Weighted cluster bounds for the t–J model on a chain with triangles, four-rings and four sites per cell at n = 1/2

Spin-½ electrons move on an infinite one-dimensional lattice with sites A, B, C and D in each cell, and the operators c are projected so that no site is doubly occupied. Each cell's bonds, with the far end's cell offset in brackets, are of five types:
  α: A–D
  β: B–C
  γ: C–D, C–D(1)
  δ: B–B(1)
  ζ: C–C(1)
Coordination numbers are 1 for A, 3 for B and D, and 5 for C.

  H = Σ_bonds [−t T_ij + J(S_i·S_j − (1/4) n_i n_j)],

with T_ij = Σ_σ (c†_iσ c_jσ + h.c.), n_i = n_i↑ + n_i↓ and S_i the spin at i. Here t = −1 and J = 0.5. There are n = 1/2 electrons per site, or 2 per cell, and e is the ground-state energy per site. How well do clusters of 2 to 10 sites bound e from below?

Bounds are rounded outwards (lower ones down, upper ones up), and a tiny safety margin can shift even round values. Gaps and percentages come from the printed numbers.

Single bonds. First write H as a sum of two-site operators h.
  α, 1 per cell (1 = A, 2 = D): h = T_12 + 0.5 S_1·S_2 − 0.125 n_1 n_2. With N = 0 to 2 electrons the lowest levels are 0, −1 and −0.5.
  β, 1 per cell (1 = B, 2 = C): the same h as α.
  γ, 2 per cell (1 = C, 2 = D): the same h as α.
  δ, 1 per cell (1 = B, 2 = B): the same h as α.
  ζ, 1 per cell (1 = C, 2 = C): the same h as α.
The minima add, so e ≥ [−1 − 1 + 2 × (−1) − 1 − 1]/4 = −1.5000.

Upper bounds come from trial states. Uncorrelated sites, filled at random, have energy −3/64. A Fermi sea with one fixed spin direction on each site (a net spin of 0.25 per site) gives e ≤ −0.7189. Matrix-product states of bond dimension 16, 40 and 100 give e ≤ −0.7870, −0.8020 and −0.8056. A gap is the distance from a lower bound to −0.8056, relative to the energy −3/64 + 0.8056 ≈ 0.7587 gained over the uncorrelated sites.

Anderson's clusters. Averaging a ground state over the lattice's symmetries keeps its energy and gives equivalent terms equal means. So if a cluster operator h has the same total coefficient, for each type of term, as one cell of H − μ Σ n_i, then 4e − 2μ = ⟨h⟩, which is at least the lowest level λ of h over all sectors of particle number and Sᶻ. Each bound has its own best μ, and a cluster's means refer to a mixture of the lowest states of h with the right density. Several clusters (I, II, …) may share h, and then their λ add. In equal sharing, each of them counts once for every symmetric copy that it has per cell. The table gives the lower bound on e when each total is shared equally, and when the shares are optimized. Sites are named by position, so B1 is site B of cell 1.
row | sites | shape | bonds | largest sector | equal weights | optimized | gap | seconds
(a) | C0 C1 D1; B0 C0 B1; A0 C0 D0 | triangle; path; path | 2γ 1ζ; 1β 1δ; 1α 1γ | 6 | −1.1172 | −1.0403 | 31% | 0.1
(b) | C0 A1 C1 D1; B0 C0 B1 C1 | triangle, one dangling site; 4-ring | 1α 2γ 1ζ; 2β 1δ 1ζ | 12 | −1.0188 | −0.9702 | 22% | 0.1
(c) | C0 A1 C1 D1; B0 B1 C1 B2 | triangle, one dangling site; star | 1α 2γ 1ζ; 1β 2δ | 12 | −1.0032 | −0.9978 | 25% | 0.1
(d) | B0 C0 B1 C1 D1; B0 C0 A1 C1 D1 | triangle, 4-ring; triangle, two dangling sites | 2β 2γ 1δ 1ζ; 1α 1β 2γ 1ζ | 30 | −0.9930 | −0.9652 | 21% | 0.3
(e) | B0 C0 A1 C1 D1; B0 C0 B1 C1 B2 | triangle, two dangling sites; 4-ring, one dangling site | 1α 1β 2γ 1ζ; 2β 2δ 1ζ | 30 | −0.9602 | −0.9206 | 15% | 0.4
(f) | B0 C0 A1 B1 C1 D1 | triangle, 4-ring, one dangling site | 1α 2β 2γ 1δ 1ζ | 90 | −0.9575 | −0.9575 | 20% | <0.1
(g) | B0 C0 D0 A1 B1 C1 D1 | triangle, 4-ring, two dangling sites | 1α 2β 3γ 1δ 1ζ | 210 | −0.9684 | −0.9462 | 19% | 0.4
(h) | B0 C0 A1 B1 C1 D1 B2 | triangle, 4-ring, two dangling sites | 1α 2β 2γ 2δ 1ζ | 210 | −0.8999 | −0.8972 | 12% | 0.3
(i) | B0 C0 A1 B1 C1 D1 C2 D2 | two triangles, 4-ring, one dangling site | 1α 2β 4γ 1δ 2ζ | 560 | −0.9488 | −0.9034 | 13% | 0.8
(j) | B0 B1 C1 A2 B2 C2 D2 B3 | triangle, 4-ring, three dangling sites | 1α 2β 2γ 3δ 1ζ | 560 | −0.8993 | −0.8920 | 11% | 0.5
(k) | B0 C0 A1 B1 C1 D1 B2 C2 D2 | two triangles, two 4-rings, one dangling site | 1α 3β 4γ 2δ 2ζ | 1680 | −0.8889 | −0.8532 | 6.3% | 2
(l) | B0 C0 A1 B1 C1 D1 A2 C2 D2 | two triangles, 4-ring, two dangling sites | 2α 2β 4γ 1δ 2ζ | 1680 | −0.9105 | −0.8989 | 12% | 2
(m) | B0 C0 A1 B1 C1 D1 A2 B2 C2 D2 | two triangles, two 4-rings, two dangling sites | 2α 3β 4γ 2δ 2ζ | 4200 | −0.8640 | −0.8469 | 5.4% | 7
With equal weights (g), (i) and (l) each lose to some smaller cluster. Optimized, (k) with 9 sites beats every equal-weight row. At equal size, optimized (j) beats (i) despite having fewer bonds.

Number the sites as listed, from 1. Row (a) has bonds γ 13 23, ζ 12 in I, β 12, δ 13 in II and α 13, γ 23 in III. Its optimized weights, at μ = −0.79, round to
  h on I = 1.43(T_13 + T_23)/2 + T_12 + 1.05(S_1·S_3 + S_2·S_3)/2 + 0.5 S_1·S_2 − 0.26(n_1 n_3 + n_2 n_3)/2 − 0.125 n_1 n_2 + 0.92(n_1 + n_2)/2 + 0.7 n_3.
  h on II = T_12 + T_13 + 0.5 S_1·S_2 + 0.5 S_1·S_3 − 0.125 n_1 n_2 − 0.125 n_1 n_3 + 0.42 n_1 + 0.37 n_3 + 0.15 n_2.
  h on III = T_13 + 0.57 T_23 + 0.5 S_1·S_3 − 0.05 S_2·S_3 − 0.125 n_1 n_3 + 0.01 n_2 n_3 + 0.79 n_1 − 0.28 n_2 + 0.09 n_3.
With 0, 1, 2, … electrons the lowest levels are about 0.00, −0.540, −0.539, 0.83 on I; 0.00, −1.081, −1.080, 0.19 on II; 0.00, −0.960, −0.963, 0.11 on III. The proved minima give e ≥ [−0.5401 − 1.0813 − 0.9635 − 0.79 × 2]/4 ≥ −1.0413. A separate certificate, not shown, has less rounded coefficients, and its own minima over all particle numbers give −1.0403.

Row (c) has bonds α 24, γ 14 34, ζ 13 in I and β 23, δ 12 24 in II. In its certificate, at μ = 0.02, h is the sum over rows of the coefficient times the average of the operators.
operators | equal share | mean at equal shares (uncertified) | optimized coefficient, rounded
n_i on B, total −0.02:
  II: n_1, n_4 | 2/3 | 0.46 | −0.18
  II: n_2 | 1/3 | 0.56 | 0.16
n_i on C, total −0.02:
  I: n_1, n_3 | 2/3 | 0.61 | 0.17
  II: n_3 | 1/3 | 0.53 | −0.19
The terms that leave no choice add T_24 + 2(T_14 + T_34)/2 + T_13 + 0.5 S_2·S_4 − 0.125 n_2 n_4 + (S_1·S_4 + S_3·S_4)/2 − 0.25(n_1 n_4 + n_3 n_4)/2 + 0.5 S_1·S_3 − 0.125 n_1 n_3 − 0.02 n_2 − 0.02 n_4 on I; T_23 + (T_12 + T_24)/2 + 0.5 S_2·S_3 − 0.125 n_2 n_3 + 0.5(S_1·S_2 + S_2·S_4)/2 − 0.125(n_1 n_2 + n_2 n_4)/2 on II.
The levels are about 0.00, −1.48, −2.398, −2.394, −1.12 on I; 0.00, −1.23, −1.634, −1.633, −0.91 on II. The proved minima give e ≥ [−2.3977 − 1.6339 + 0.02 × 2]/4 = −0.9979. A separate certificate with less rounded coefficients gives −0.9978. Equal weights let ⟨n_2⟩ in II exceed ⟨n_1⟩ in II by 0.10, and the optimum brings both to about 0.51.

Reweighting (c) gains 0.0054, or 2.7% of its gap at equal weights.

The gap 0.1922 of (c) splits among the terms of H by the difference of their uncertified means:
term | coefficient per site | mean in the bound | in the best trial state | part of the gap
T_ij on α bonds | 0.25 | −0.7335 | −0.7740 | −0.0101
T_ij on β bonds | 0.25 | −0.7505 | −0.5302 | 0.0551
T_ij on γ bonds | 0.5 | −0.4520 | −0.3863 | 0.0329
T_ij on δ bonds | 0.25 | −0.5861 | −0.5156 | 0.0176
T_ij on ζ bonds | 0.25 | −0.8104 | −0.3233 | 0.1218
S_i·S_j on γ bonds | 0.25 | 0.0655 | −0.0321 | −0.0244
S_i·S_j on δ bonds | 0.125 | −0.1276 | −0.0330 | 0.0118
S_i·S_j on ζ bonds | 0.125 | 0.0474 | −0.0027 | −0.0063
n_i n_j on ζ bonds | −1/32 | 0.1896 | 0.2880 | −0.0031
Six smaller terms, not listed, make up −0.0031.

Result: −0.8469 ≤ e ≤ −0.8056, a gap of 5.4%. The lower bound comes from row (m), by a separate certificate that is not shown. The best mean-field energy found, −0.7189, is too high by 0.0867 to 0.1280.